A conformal image of the disc, of degree 5

The region is the image of |z| < 1 under f = z + z²/2 + z³/4 + z⁴/16 + z⁵/20. Bound the lowest eigenvalue λ of the continuum −∇² with a hard wall.

Bounds are rounded outwards (lower ones down, upper ones up). Gaps and percentages come from the printed bounds.

Here f′ = 1 + z + 3z²/4 + z³/4 + z⁴/4. As (1 − z)f′ = 1 − z²/4 − z³/2 − z⁵/4 has a positive real part, f is close-to-convex and so one-to-one (Kaplan). Pulled back to the disc, with z = r exp(iθ), the problem is −∇²ψ = λ|f′|²ψ. The area is π(1 + 1/2 + 3/16 + 1/64 + 1/80) ≤ 1.71563π, so with j = 2.4048255…, Faber–Krahn gives λ ≥ j²/1.71563 ≥ 3.370. The trial state 1 − r² gives λ ≤ 1/(1/6 + 1/24 + 3/320 + 1/1920 + 1/3360) ≤ 4.577. The torsion function solves −∇²w₁ = |f′|² term by term:

source | term of w₁ | ∫source×w₁/π
1 | (1 − r²)/4 | 23/128
r² | (1 − r⁴)/16 | 0.06253
9r⁴/16 | (1 − r⁶)/64 | 0.01805
r⁶/16 | (1 − r⁸)/1024 | 0.00122
r⁸/16 | (1 − r¹⁰)/1600 | 0.00083
2r × cos θ | (r − r³)/4 × cos θ | 77/1280
3r³/2 × cos θ | (r − r⁵)/16 × cos θ | 0.02307
3r⁵/8 × cos θ | (r − r⁷)/128 × cos θ | 0.00351
r⁷/8 × cos θ | (r − r⁹)/640 × cos θ | 0.00079
3r²/2 × cos 2θ | (r² − r⁴)/8 × cos 2θ | 13/1280
r⁴/2 × cos 2θ | (r² − r⁶)/64 × cos 2θ | 0.00206
3r⁶/8 × cos 2θ | (r² − r⁸)/160 × cos 2θ | 0.00104
r³/2 × cos 3θ | (r³ − r⁵)/32 × cos 3θ | 1/1536
r⁵/2 × cos 3θ | (r³ − r⁷)/80 × cos 3θ | 0.00044
r⁴/2 × cos 4θ | (r⁴ − r⁶)/40 × cos 4θ | 1/4800

The last column adds up to m₁ ≤ 0.36440. The disc with the same torsional rigidity πm₁ has a lower level (Kohler-Jobin), so λ ≥ j²/√(8m₁) ≥ 3.3871. Iterate −∇²wₙ₊₁ = |f′|²wₙ exactly, with mₙ = ∫|f′|²wₙ/π and m₀ = area/π. Then wₙ has the energy m₂ₙ₋₁/m₂ₙ, an upper bound, and the variance m₂ₙ₋₂/m₂ₙ − (m₂ₙ₋₁/m₂ₙ)². From below, Payne–Rayner's (∫ψ)² ≥ (4π/λ)∫ψ² gives λ²ⁿ⁺¹ ≥ 4/m₂ₙ, and Temple can use λ₂ ≥ 6.74, twice Faber–Krahn's bound (Krahn–Szegő).

n | m₂ₙ₋₁ | m₂ₙ | variance | Payne–Rayner | Temple | upper | Temple's gap/upper | time so far
1 | 0.3643963 | 0.1034428 | 4.176 | 3.3815 | 2.224 | 3.523 | 37% | 2 ms
2 | 0.03029197 | 0.008915304 | 0.058 | 3.3914 | 3.380 | 3.398 | 0.53% | 10 ms
3 | 0.002626266 | 0.0007737761 | 0.0020 | 3.3922 | 3.39350 | 3.39410 | 0.018% | 50 ms

The best mixtures of the first two, three and four iterates put λ in [3.3863, 3.3946], [3.393931, 3.393954] and [3.393952, 3.393953]. Against the last upper bound, Faber–Krahn is 0.71% too low, and Kohler-Jobin 0.20%.